Raising a lower bound with many small moment matrices: one C–C π bond and one lone pair of vinyl fluoride with its H4–C1–C2–F dihedral at 130°

Vinyl fluoride (C₂H₃F, SMILES C=CF, with its heavy atoms numbered from the left), turned about its C1–C2 bond so that the dihedral H4–C1–C2–F is 130° (from 180°). Bond lengths in Å: C1–C2 1.31. We keep 4 electrons in 3 localized RHF/6-31G orbitals, and freeze the other 20. Filled in the mean field: 1 = p(F), 2 = π(C1–C2). Empty: 3 = π*(C1–C2).

Let a_p and b_p remove an up and a down electron from orbital p, and E_pq = a_p†a_q + b_p†b_q. Then H = Σ h_pq E_pq + ½ Σ (pq|rs) (E_pq E_rs − δ_qr E_ps) is defined by these rounded integrals, with h_pq = h_qp and (pq|rs) = (qp|rs) = (rs|pq). Any others are set to zero. That can drop small repulsion integrals, apart from their mean field, which we add to h. With that and the rounding, this H is only a model of the active space. Energies are in millihartree.
h11 = −2083, h22 = −1407, h33 = −1170, h12 = −89, h13 = −69, h23 = 122
(11|11) = 880, (11|22) = 276, (11|33) = 324, (22|22) = 457, (22|33) = 465, (33|33) = 500
(12|12) = 5, (13|13) = 26, (23|23) = 139
(11|12) = 3, (11|13) = 106, (11|23) = −64, (22|13) = −29, (22|23) = 5, (33|12) = 4, (33|13) = −25, (33|23) = −18
(12|13) = −2, (12|23) = −21, (13|23) = −6

E₀ is the lowest energy of this finite-basis H for 4 electrons with total spin 0. ⟨H⟩ is linear in the moments γ_pq = ⟨E_pq⟩ and Γ(pq|rs) = ⟨E_pq E_rs⟩ − δ_qr γ_ps, the spin-free one- and two-electron reduced density matrices (RDMs). As H is real, we can take the state to be real, with γ_pq = γ_qp and Γ(pq|rs) = Γ(rs|pq) = Γ(qp|sr). Minimizing ⟨H⟩ over all values of the moments that meet a chosen set of necessary conditions is a semidefinite program, and gives a lower bound (the variational 2-RDM method, or bootstrap).

Our operators are the excitations E_pq, the triplet excitations M_pq = √6 b_p†a_q, the singlet pairs S_pq = b_q a_p + b_p a_q, the triplet pairs T_pq = √6 a_q a_p, the hole pairs S† and T†, and c_p = √2 a_p and c†. The square roots only clear fractions. Averaging a state over all directions of its spin leaves γ and Γ unchanged, so we always do so, for trial states too. Then γ and Γ determine the averages of our operators' products. Normal ordering gives
⟨M_pq†M_rs⟩ = 3δ_pr γ_qs − Γ(qp|rs) − 2Γ(qs|rp)
⟨S_pq†S_rs⟩ = Γ(pr|qs) + Γ(ps|qr)
For holes, add 2δ_pq w_rs + 2δ_rs w_pq − δ_ps w_rq − δ_rq w_ps to each Γ(pq|rs), where w = δ − γ.

The N-representability conditions that we impose are:
- Sum rules, two for the number of electrons and one for the total spin: R = Σ γ_pp − 4, R_pq = Σ_r Γ(pq|rr) − 3γ_pq and V_pq = Σ_r Γ(pr|rq) are zero.
- Box bounds: 0 ≤ γ_pp ≤ 2, 0 ≤ Γ(pp|qq) ≤ 4, and any other γ is within ±1 and Γ within ±2.
- ⟨A†A⟩ ≥ 0 for each single operator A above.
- The square O†O has ⟨O†O⟩ ≥ 0 for every real combination O of the operators in a chosen basis, so that their moment matrix ⟨A†B⟩ is positive semidefinite. It has a block for each type of operator, and the constant 1 counts as type E. Complete blocks give the P (S, T), Q (S†, T†) and G (E, M) conditions. With only two holes, Q alone would already be exact.

This H is small enough to diagonalize, so we do that first. To make a trial state, we take the main kets of the exact lowest state, and optimize and round their amplitudes. This trial state, which we don't normalize, gives an upper bound. In its kets, pq creates the singlet pair a_p†b_q† + a_q†b_p†, and pp creates a_p†b_p†.
ψ = 50|11 22⟩ − 10|11 33⟩ − |12 33⟩ − |22 33⟩
Its energy is U ≈ −4577.974, and its correlation energy, counted from its first ket, is 29. The orbitals hold 2.00, 1.92 and 0.08 electrons. By the gap we mean U minus the lower bound, and by a gain or loss a rise or fall of the lower bound. We also solve with complete blocks beforehand, and use that bound and E₀ to judge our progress and decide when to stop.

We start with an empty basis. The bound is then −6177.

Small matrices are cheaper than large ones, so instead of enlarging that basis we now choose small sets of operators of one type, and require each set's own moment matrix to be positive semidefinite. Sets may overlap. A step can start a new set, extend one, or merge two, and its cost is the number of new entries below the diagonal. At each step we look for moves that would rule out the current minimizer, and shortlist them by cheap estimates that use ψ. We try each candidate by solving again, and keep the one that gains most for its cost. Those that we show or work through are picked afterwards: the best of each sort of move, and a random sample of the others. Choices are made before rounding, and ties or very near ties are broken arbitrarily. Gains, losses and computed bounds follow from the rounded gaps, so a very small gain or loss shows as zero. Moments, matrix entries, weights and other diagnostics are each rounded from unrounded values, so they can disagree in the last digits, or show as zero when small. Numbers are computed in floating point unless they are called proved. Proved bounds are rounded outwards, and the windows between them come from the printed numbers, as do percentages. By the minimizer we mean the optimal moments, taken near their analytic centre if they aren't unique.

Steps 1 to 8, showing only what we keep:
step | gap | choice | cost | gain
1 | 1599 | start {M11, M13} | 1 | 632
2 | 967 | start {M23, M32} | 1 | 250
3 | 717 | start {E12, E13} | 1 | 192
4 | 525 | start {c1†, c2†} | 1 | 133
5 | 392 | start {S12†, S23†} | 1 | 100
6 | 292.1 | start {M23, M33} | 1 | 89.6
7 | 202.5 | start {S13†, S22†} | 1 | 83.2
8 | 119.3 | start {S11†, S33†} | 1 | 51.5

The dual solution is a certificate: it writes ⟨H⟩ as the bound plus nonnegative terms, such as weighted squares. A term's slack is its value in ψ, so the slacks add up to the gap and show where the bound, or ψ, falls short. In a tight certificate, an operator's square can therefore have a large weight only if the operator nearly annihilates ψ. A certificate's split into squares isn't unique, so squares that we quote in different places can come from different splits.

Step 9. The gap is 67.8. We try 22 candidates, and show 8.
Terms with most slack, taking at most one from each block: 12(2 − Γ(13|23)) has 24; 6.0(2 + Γ(11|12)) has 12; 5.0(2 + Γ(12|12)) has 10.
candidate | a violated O | ⟨O†O⟩ | in ψ | cost | gain
merge {S12†, S23†} and {S11†, S33†} | S12† + 0.8 S11† − 0.4 S33† | −9.1 | 0.60 | 4 | 43.4
add S12† to {S11†, S33†} | S11† + S12† | −8.2 | 0 | 2 | 33.4
start {M12, M33} | M12 + M33 | −11 | <0.1 | 1 | 7.8
start {M13, M23} | M13 + M23 | −11 | 0.2 | 1 | 7.9
start {M21, M33} | M21 + M33 | −11 | 0.2 | 1 | 7.6
start {M23, M31} | M23 + 0.7 M31 | −5.4 | 2.9 | 1 | 18.6
start {S11†, S22†} | S11† + S22† | −7.8 | 0.19 | 1 | 9.9
start {S12†, S33†} | S12† − 0.6 S33† | −3.4 | 1.3 | 1 | 21.0
We start {S12†, S33†}.

Step 10. The gap is 46.8. We try 19 candidates, and show 9.
Terms with most slack: 6.0(2 + Γ(11|12)) has 12; 5.0(2 + Γ(12|12)) has 10; 4.0(2 − Γ(12|13)) has 8.
candidate | a violated O | ⟨O†O⟩ | in ψ | cost | gain
merge {S11†, S33†} and {S12†, S33†} | S11† + S12† | −8.2 | 0 | 1 | 12.4
add M21 to {M11, M13} | M13 + M21 | −12 | 0.2 | 2 | 19.9
add S11† to {S12†, S23†} | S11† + S12† | −8.2 | 0 | 2 | 20.4
start {M11, M21} | M11 − M21 | −12 | 0.3 | 1 | 11.7
start {M12, M21} | M12 − M21 | −12 | 0.3 | 1 | 9.9
start {M12, M33} | M12 + M33 | −11 | <0.1 | 1 | 7.8
start {S11†, S12†} | S11† + S12† | −8.2 | 0 | 1 | 12.4
start {S11†, S22†} | S11† + S22† | −7.9 | 0.19 | 1 | 10.0
start {S11†, S23†} | S11† − S23† | −8.0 | <0.01 | 1 | 8.0
We merge {S11†, S33†} and {S12†, S33†}.

Step 11. The gap is 34.4. We try 20 candidates, and show 5.
The minimizer has Γ(13|32) = 1.78 (−0.01 in ψ; coefficient −12 in ⟨H⟩, counting every term with this moment), Γ(12|33) = 2 (0.02 in ψ; coefficient 8 in ⟨H⟩), γ11 = 1.95, γ33 = 0.15, Γ(11|22) = 3.74, Γ(12|21) = −1.80 and Γ(33|33) = 0.15. For O = M21 + M33,
⟨O†O⟩ = [3γ11 − 2Γ(11|22) − Γ(12|21)] + [3γ33 − 3Γ(33|33)] − 2[Γ(12|33) + 2Γ(13|32)] = 0.17 + 0.00 − 11.12 = −10.95, against 0.2 in ψ.
candidate | a violated O | ⟨O†O⟩ | in ψ | cost | gain
add E21 to {E12, E13} | E13 − E21 | −3.8 | 0.08 | 2 | 17.8
start {M12, M22} | M12 − M22 | −11 | <0.1 | 1 | 7.3
start {M12, M33} | M12 + M33 | −11 | <0.1 | 1 | 7.4
start {M21, M33} | M21 + M33 | −11 | 0.2 | 1 | 7.3
start {S11†, S22†} | S11† + S22† | −7.9 | 0.19 | 1 | 10.0
We start {S11†, S22†}.

Step 12. The gap is 24.43. We try 20 candidates, and show 6.
Slack in each block or other part of the certificate, leaving out any that rounds to zero: box bounds 17.9, E 0.3, M 1.7, S† 1.9, c† 2.6.
Terms with most slack: 4.0(2 − Γ(12|13)) has 8; 4.0(2 − Γ(12|33)) has 8; the square of c1† + 0.69 c2† with weight 99 has 2.6.
candidate | a violated O | ⟨O†O⟩ | in ψ | cost | gain
merge {S12†, S23†} and {S11†, S12†, S33†} | S23† − 0.9 S11† − 0.3 S33† | −8.1 | 0.31 | 2 | 10.00
add S13† to {S12†, S23†} | S13† − S23† | −7.4 | 0 | 2 | 11.30
add S23† to {S11†, S22†} | S11† − S23† | −8.0 | <0.01 | 2 | 10.82
start {M13, M21} | M13 + M21 | −12 | 0.2 | 1 | 7.79
start {S11, S23} | S23 − 0.6 S11 | −3.4 | 1.4 | 1 | 7.10
start {S11†, S23†} | S11† − S23† | −8.0 | <0.01 | 1 | 7.99
We start {S11†, S23†}.

Step 13. The gap is 16.44. We try 19 candidates, and show 4.
Slack by part: box bounds 9.9, E 0.3, M 1.7, S† 1.9, c† 2.6.
Terms with most slack: 4.0(2 − Γ(12|33)) has 7.9; the square of c1† + 0.69 c2† with weight 99 has 2.6; 2.0(1 + γ23) has 2.0.
The minimizer has Γ(12|22) = −1.85 (0.00 in ψ; coefficient 0 in ⟨H⟩), γ11 = 1.95, γ12 = 0.07, γ22 = 1.90, Γ(11|22) = 3.74, Γ(12|21) = −1.80 and Γ(22|22) = 1.85. For O = S12† + S22†,
⟨O†O⟩ = [2 − γ11 − γ22 + Γ(11|22) + Γ(12|21)] + [4 − 4γ22 + 2Γ(22|22)] + 2[2Γ(12|22) − 2γ12] = 0.09 + 0.10 − 7.68 = −7.49, against 0.12 in ψ.
candidate | a violated O | ⟨O†O⟩ | in ψ | cost | gain
add S13† to {S12†, S23†} | S13† − S23† | −7.4 | 0 | 2 | 11.31
add S23† to {S13†, S22†} | S13† − S23† | −7.4 | 0 | 2 | 10.51
start {S13, S23} | S13 − S23 | −7.4 | 0.06 | 1 | 7.41
start {S12†, S22†} | S12† + S22† | −7.5 | 0.12 | 1 | 7.48
We start {S12†, S22†}.

Step 14. The gap is 8.96. We try 19 candidates, and show 8.
Slack by part: box bounds 2.0, E 0.3, M 1.8, S† 2.1, c† 2.8.
Terms with most slack: the square of c1† + 0.7 c2† with weight 100 has 2.8; 2.0(1 + γ23) has 2.0; the square of S12† − 0.27 S11† − 0.17 S33† with weight 19 has 1.4.
The minimizer has γ23 = −1 (0.00 in ψ; coefficient 244 in ⟨H⟩), γ22 = 1.89, γ33 = 0.16, Γ(22|33) = 0.11, Γ(23|32) = −0.05, Γ(23|33) = 0.02 and Γ(33|33) = 0.15. For O = S23† − 0.4 S33†,
⟨O†O⟩ = [2 − γ22 − γ33 + Γ(22|33) + Γ(23|32)] + 0.16[4 − 4γ33 + 2Γ(33|33)] − 0.8[2Γ(23|33) − 2γ23] = 0.01 + 0.59 − 1.63 = −1.03, against 0.61 in ψ.
candidate | a violated O | ⟨O†O⟩ | in ψ | cost | gain
merge {M23, M32} and {M23, M33} | M33 + 0.4 M32 | −1.6 | 0.92 | 1 | 1.85
add M22 to {M23, M32} | M22 − 0.5 M32 | −1.8 | 1.4 | 2 | 2.16
start {1, E23} | E23 + 0.6 | −0.73 | 0.44 | 1 | 1.34
start {M22, M32} | M22 − 0.5 M32 | −1.8 | 1.4 | 1 | 1.60
start {M32, M33} | M33 + 0.4 M32 | −1.6 | 0.92 | 1 | 1.85
start {S22, S23} | S23 + 0.5 S22 | −1.2 | 1.0 | 1 | 1.75
start {S23†, S33†} | S23† − 0.4 S33† | −1.0 | 0.61 | 1 | 1.99
start {T12, T13} | T13 + 0.5 T12 | −1.3 | 1.7 | 1 | 1.11
We start {S23†, S33†}.

Step 15. The gap is 6.97. We try 18 candidates, and show 8.
The minimizer has Γ(22|23) = −0.103 (0.00 in ψ; coefficient 10 in ⟨H⟩), γ22 = 1.894, γ23 = −0.004, γ33 = 0.16, Γ(22|22) = 1.85, Γ(22|33) = 0.11 and Γ(23|32) = −0.05. For O = S23† + 0.7 S22†,
⟨O†O⟩ = [2 − γ22 − γ33 + Γ(22|33) + Γ(23|32)] + 0.49[4 − 4γ22 + 2Γ(22|22)] + 1.4[2Γ(22|23) − 2γ23] = 0.01 + 0.06 − 0.28 = −0.21, against 0.075 in ψ.
candidate | a violated O | ⟨O†O⟩ | in ψ | cost | gain
merge {S13†, S22†} and {S12†, S22†} | S13† − 0.8 S12† | −0.17 | 0.001 | 1 | 4.08
merge {S11†, S22†} and {S11†, S23†} | S23† + 0.7 S22† | −0.21 | 0.075 | 1 | 2.92
add S33† to {S11†, S22†} | S22† + 0.2 S33† | −0.089 | 0 | 2 | 4.03
add S22† to {S23†, S33†} | S23† + 0.7 S22† | −0.21 | 0.075 | 2 | 5.11
start {M12, M13} | M12 + 0.8 M13 | −0.25 | 0.005 | 1 | 3.70
start {S12†, S13†} | S13† − 0.8 S12† | −0.17 | 0.001 | 1 | 3.87
start {S22†, S23†} | S23† + 0.7 S22† | −0.21 | 0.075 | 1 | 2.92
start {S22†, S33†} | S22† + 0.2 S33† | −0.089 | 0 | 1 | 3.91
We merge {S13†, S22†} and {S12†, S22†}.

Step 16. The gap is 2.889. We try 18 candidates, and show 8.
The minimizer has Γ(12|22) = 0.06 (0.00 in ψ; coefficient 0 in ⟨H⟩) and Γ(13|23) = 0.12 (0.04 in ψ; coefficient −12 in ⟨H⟩). For A = S22†, B = S12† and C = S33†,
⟨A†A⟩ = 4 − 4γ22 + 2Γ(22|22) = 0.17
⟨A†B⟩ = −2γ12 + 2Γ(12|22) = 0.05, ⟨B†B⟩ = 2 − γ11 − γ22 + Γ(11|22) + Γ(12|21) = 0.02
⟨A†C⟩ = 2Γ(23|23) = −0.83, ⟨B†C⟩ = 2Γ(13|23) = 0.24, ⟨C†C⟩ = 4 − 4γ33 + 2Γ(33|33) = 3.79
So O = A − 0.9B + 0.3C has ⟨O†O⟩ = −0.19, against 0.026 in ψ.
candidate | a violated O | ⟨O†O⟩ | in ψ | cost | gain
merge {S11†, S12†, S33†} and {S11†, S22†} | S22† − 0.9 S12† + 0.3 S33† | −0.19 | 0.026 | 2 | 1.457
add M13 to {M23, M32} | M13 − M23 + 0.3 M32 | −0.29 | 0.046 | 2 | 0.661
add M12 to {M23, M33} | M12 − M33 | −0.31 | 0.002 | 2 | 0.755
add S13† to {S11†, S23†} | S13† + S23† | −0.21 | 0 | 2 | 1.898
start {E13, E23} | E13 + 0.7 E23 | −0.063 | 0.028 | 1 | 0.741
start {E13, E23, E32} | E13 + E23 + 0.2 E32 | −0.11 | 0.001 | 3 | 0.793
start {S12†, S22†, S33†} | S22† − 0.9 S12† + 0.3 S33† | −0.19 | 0.026 | 3 | 1.349
start {S13†, S23†} | S13† + S23† | −0.21 | 0 | 1 | 0.748
We add S13† to {S11†, S23†}.

Step 17. The gap is 0.991. We try 21 candidates, and show 7.
Slack by part: M 0.45, S† 0.54.
The minimizer has Γ(12|12) = −0.007 (0.008 in ψ; coefficient 5 in ⟨H⟩), Γ(22|22) = 1.914 (1.922 in ψ), γ11 = 1.997, γ22 = 1.916, γ33 = 0.09, Γ(11|11) = 1.994, Γ(13|13) = −0.035, Γ(23|23) = −0.400 and Γ(33|33) = 0.09. For O = S22† + 0.9 S11† + 0.2 S33†,
⟨O†O⟩ = [4 − 4γ22 + 2Γ(22|22)] + 0.81[4 − 4γ11 + 2Γ(11|11)] + 0.04[4 − 4γ33 + 2Γ(33|33)] + 3.6Γ(12|12) + 0.8Γ(23|23) + 0.72Γ(13|13) = 0.164 + 0.000 + 0.153 − 0.025 − 0.320 − 0.025 = −0.053, against 0.0012 in ψ.
candidate | a violated O | ⟨O†O⟩ | in ψ | cost | gain
merge {M11, M13} and {M23, M32} | M23 + 0.8 M13 − 0.18 M32 | −0.0037 | 0.00018 | 4 | 0.135
merge {S11†, S12†, S33†} and {S11†, S22†} | S22† + 0.9 S11† + 0.2 S33† | −0.053 | 0.0012 | 2 | 0.591
add M13 to {M23, M32} | M23 + 0.8 M13 − 0.18 M32 | −0.0037 | 0.00018 | 2 | 0.112
add S11† to {S12†, S23†} | S11† − S23† + 0.7 S12† | −0.0033 | 0.00014 | 2 | 0.062
add S22† to {S11†, S12†, S33†} | S22† + 0.9 S11† + 0.2 S33† | −0.053 | 0.0012 | 3 | 0.591
add S33† to {S11†, S22†} | S22† + 0.9 S11† + 0.2 S33† | −0.053 | 0.0012 | 2 | 0.591
start {S22†, S33†} | S22† + 0.2 S33† | −0.0045 | 0 | 1 | 0.524
We start {S22†, S33†}.

We stop here, because the gap meets our target of 0.571. We did try 19 more candidates, which would have gained up to 0.220, but we leave them out. We end with 12 sets and 18 entries, for which the bound is −4578.441 and the gap is 0.467:
set | loss if removed
E12, E13 | 0.000
M11, M13 | 0.000
M23, M32 | 0.000
M23, M33 | 46.0
S12†, S23† | 99.9
S11†, S12†, S33† | 76.2
S11†, S22† | 9.96
S23†, S33† | 1.977
S12†, S13†, S22† | 85.4
S11†, S13†, S23† | 9.37
S22†, S33† | 0.524
c1†, c2† | 0.000
Merging all the sets of each type would take 27 entries and leave a gap of 0.247.

Completing every block, which gives all of P, Q and G, would leave a gap of 0.247. Adding the T1 and T2 conditions as well, ⟨O†O + OO†⟩ ≥ 0 for every cubic O, would leave 0.247.

For a proof in whole numbers, we take the conditions that we chose, and leave out operators or split blocks wherever that loses little. We then search for whole numbers near their sum-of-squares certificate for 100⟨H⟩, by lattice reduction and simulated annealing, having found nothing good enough for 20⟨H⟩ or 40⟨H⟩. Each Gram matrix Z below is given by its lower triangle. It is positive semidefinite, since in Gaussian elimination every pivot is positive, and so Σ Z_AB ⟨A†B⟩ ≥ 0.

M33: 8458
M23: 734 65
Pivots: 8458, 1.3

S23†: 2996
S12†: −1250 641
Pivots: 2996, 119

S11†: 41919
S12†: 3750 16531
S33†: 650 −300 18
Pivots: 41919, 16196, 0.0010

S11†: 1787
S22†: 125 10
Pivots: 1787, 1.3

S23†: 3522
S33†: −49 1
Pivots: 3522, 0.32

S12†: 29793
S13†: −3550 9223
S22†: 3600 −1050 480
Pivots: 29793, 8800, 1.2

S13†: 10856
S11†: 6550 5323
S23†: 3500 −100 5199
Pivots: 10856, 1371, 503

S22†: 16821
S33†: 3475 718
Pivots: 16821, 0.11

Sum rules: −7983 R − 20962 R11 − 6200 R12 − 3300 R13 + 1597 R22 − 5700 R23 + 33283 R33 − 33096 V11 − 8200 V12 − 1700 V13 − 13369 V22 + 6700 V23 + 15617 V33
Subtract the averages of all these from 100⟨H⟩. For example, these coefficients of 100⟨H⟩ split as follows:
γ12: −17800 = −36400 (S†) + 18600 (sum rules)
Γ(12|21): 500 = 46965 (S†) − 46465 (sum rules)
Γ(12|33): 800 = 7000 (S†) − 6200 (sum rules)
Γ(13|13): 2600 = 2600 (S†)
Γ(13|23): −1200 = −1200 (S†)
Γ(13|31): 2600 = 20079 (S†) − 17479 (sum rules)
Γ(13|32): −1200 = 7000 (S†) − 8200 (sum rules)
Γ(23|23): 13900 = 13900 (S†)
Γ(23|32): 13900 = −65 (M) + 11717 (S†) + 2248 (sum rules)
The remainder is −457762 − 43γ11 + 4γ23 + 7γ33 + 33Γ(22|33), which by the box bounds is at least −457852.
So E₀ ≥ −457852/100. The computed bound was −4578.441, so this shorter proof gives up 0.079.

With the trial state, we have proved −4578.520 ≤ E₀ ≤ −4577.974, a window of 0.546, or 1.9% of ψ's correlation energy. Our earlier diagonalization gave E₀ ≈ −4578.221, so the lower bound is off by 0.299 and the upper by 0.247.